Josephson array at offset charge 1/2 on the stacked triangular lattice: moment bootstrap

On the infinite stacked triangular lattice (triangular layers directly above one another), each site has a phase θ and an integer charge n = −i∂/∂θ. A site has 6 in-plane bonds and 2 interlayer bonds. With ν = n − 1/2 and θ_ij = θ_i − θ_j,
H = ½ Σ ν_i² − 0.1 Σ_in-plane cos θ_ij − 0.3 Σ_interlayer cos θ_ij.
Bound the ground-state energy per site, e.

Bounds and proved ranges are rounded outwards (lower ends down, upper ends up). Gaps come from the rounded bounds.

A first lower bound is an uncertainty relation. Let C + iS = 0.1 Σ_in-plane exp i(θ − θ_j) + 0.3 Σ_interlayer exp i(θ − θ_j) around a site, so that C² + S² ≤ 1.44. For A = ν − i(1/2)S, A†A ≥ 0 reads ν² ≥ ½C − ¼S². A site's energy is at least ½ν² − ½C ≥ (1/8)C² − ¼C − 0.18, so e ≥ −0.305. Using instead ν² ≥ 1/4 and C ≤ 1.2 gives −0.475.

Trial states give the upper bounds −0.1161 from a mean-field product with ⟨n⟩ = 0.50 and |⟨exp iθ⟩| = 0.72; −0.1215 from a product of clusters of 4 sites.

The bootstrap works with the moments of a large periodic lattice's ground state, which stays a ground state when averaged over the space group, complex conjugation, the global phase and (θ, ν) → (−θ, −ν). Let 1 be a neighbour of site 0 across an in-plane bond and 2 be a neighbour across an interlayer bond, with a prime for another such neighbour, and average over the choices. Products are Weyl-ordered. Then
e = ½⟨ν²⟩ − 0.3⟨cos(θ₀ − θ₁)⟩ − 0.3⟨cos(θ₀ − θ₂)⟩.
Minimizing this under constraints that the ground state obeys gives a lower bound. For any operators O, the matrix ⟨O†O′⟩ is positive (positivity), and ⟨[H, O]⟩ = 0 (stationarity). As no O can lower the energy, the matrix G(O, O′) = ½⟨O†[H, O′] + O′†[H, O]⟩ is positive too (stability). For example,
⟨[H, ν₀ exp i(θ₀ − θ₁)]⟩ = −0.05 − ¼⟨cos(θ₁ − θ₁′)⟩ − 0.3⟨cos(θ₁ − θ₂)⟩ − ⟨ν₀ν₁ cos(θ₀ − θ₁)⟩ + ⟨ν₀² cos(θ₀ − θ₁)⟩ + 0.05⟨cos(2θ₀ − 2θ₁)⟩ + ¼⟨cos(2θ₀ − θ₁ − θ₁′)⟩ + 0.3⟨cos(2θ₀ − θ₁ − θ₂)⟩ = 0
⟨[H, ν₀ exp i(θ₀ − θ₂)]⟩ = −0.15 − 0.3⟨cos(θ₁ − θ₂)⟩ − 0.15⟨cos(θ₂ − θ₂′)⟩ − ⟨ν₀ν₂ cos(θ₀ − θ₂)⟩ + ⟨ν₀² cos(θ₀ − θ₂)⟩ + 0.15⟨cos(2θ₀ − 2θ₂)⟩ + 0.3⟨cos(2θ₀ − θ₁ − θ₂)⟩ + 0.15⟨cos(2θ₀ − θ₂ − θ₂′)⟩ = 0
G(ν, ν) = 0.3⟨cos(θ₀ − θ₁)⟩ + 0.3⟨cos(θ₀ − θ₂)⟩
G(exp(iθ), exp(iθ)) = 1/2
G(ν exp(iθ), ν exp(iθ)) = 1/8 + (3/2)⟨ν²⟩ + 0.3⟨cos(θ₀ − θ₁)⟩ + 0.3⟨cos(θ₀ − θ₂)⟩
G(exp(iθ), ν exp(iθ)) = 1/4 + ⟨ν²⟩

The first rung is positivity for the operators 1, ν₀, and ν_j and exp ±iθ_0j for the 8 neighbours j of site 0. Later rungs add stationarity and stability, which grow with the moments in use, and these groups of operators (not counting any that the first rung has):
phases (9 operators): exp iθ within one step
doubles (16 operators): exp 2iθ_ij on bonds at site 0
kicks (50 operators): exp iθ_i times 1, ν_i, ν_j or exp iθ_ij on the same bonds
currents (32 operators): ν_i exp ±iθ_ij there
integers: ⟨O†N(N − 1)O′⟩ is positive for phase factors O, as N = n₀ or n₀ + n_j is a whole number
Each dual certificate is checked in interval arithmetic. Its residual is controlled by a priori bounds from ⟨ν²⟩ ≤ 1.5, which holds because e is at most the energy of n = 0.

Each row keeps the earlier constraints. Where there was a choice, the first column shows the gap that each candidate would leave, and the best was taken. Gaps to −0.1215 are relative to the best trial state's gain over the state n = 0, which is 1/8 + 0.1215 = 0.2465.
gap if added | added | moments | largest matrix | e ≥ | gap | seconds (other candidates excluded)
– | first rung | 20 | 26 | −0.2313 | 45% | 0.02
phases 45%, doubles 29%, kicks 21%, currents 22%, integers 45%, stationarity 45%, stability 45% | kicks | 66 | 50 | −0.1744 | 21% | 0.06
phases 21%, doubles 21%, currents 21%, integers 21%, stationarity 21%, stability 21% | stationarity | 66 | 50 | −0.1726 | 21% | 0.06
phases 21%, doubles 21%, currents 20%, integers 21%, stability 20% | currents | 86 | 58 | −0.1698 | 20% | 0.09
phases 20%, doubles 19%, integers 17%, stability 17% | integers | 167 | 58 | −0.1626 | 17% | 0.2
phases 17%, doubles 16%, stability 15% | stability | 380 | 58 | −0.1578 | 15% | 0.9
phases 15%, doubles 14% | doubles | 480 | 74 | −0.1562 | 14% | 2
– | phases | 480 | 74 | −0.1562 | 14% | 2
The last rung has 54 stationarity equations. Its gap is 19% without currents, 17% without integers, 16% without stability, 16% without stationarity, 15% without doubles and still 14% without kicks or without phases.

Some optimal moments of the first and last rungs follow. They are uncertified, and quantities at an optimum use their unrounded values. Extremizing a moment on the last rung, with the energy held below the best trial state's, proves a range for it. A dash marks a first-rung moment that isn't in e.
moment | first rung | last rung | proved range
⟨ν²⟩ | 0.24 | 0.37 | 0.31 to 0.51
⟨cos(θ₀ − θ₁)⟩ | 0.56 | 0.56 | 0.38 to 0.62
⟨cos(θ₀ − θ₂)⟩ | 0.60 | 0.59 | 0.43 to 0.64
⟨ν₀ν₁⟩ | – | −0.03 | −0.10 to 0.09
⟨cos(2θ₀ − 2θ₁)⟩ | – | 0.09 | −0.05 to 0.17
At the last optimum, G(exp(iθ), ν exp(iθ))² ≤ G(exp(iθ), exp(iθ)) G(ν exp(iθ), ν exp(iθ)) reads 0.625² ≤ 0.500 × 1.03. In all, −0.1562 ≤ e ≤ −0.1215. Fitted to the last rung's moments, the operator A ≈ ν₀ − 0.13i Σ_in-plane sin θ_0j − 0.25i Σ_interlayer sin θ_0j + 0.0085i Σ_in-plane sin 2θ_0j + 0.018i Σ_interlayer sin 2θ_0j has ⟨A†A⟩ = 0.015 before rounding, against 0.37 for its first term alone, so its square is a nearly tight constraint.

With kicks, stationarity, currents, integers and stability added, at other Josephson couplings:
factor | e ≥ | trial state's e | ⟨ν²⟩
1/4 | 0.068 | 0.081 | 0.252 to 0.295
1/2 | 0.0007 | 0.023 | 0.26 to 0.37
2 | −0.537 | −0.499 | 0.51 to 0.71
4 | −1.425 | −1.368 | 0.82 to 1.01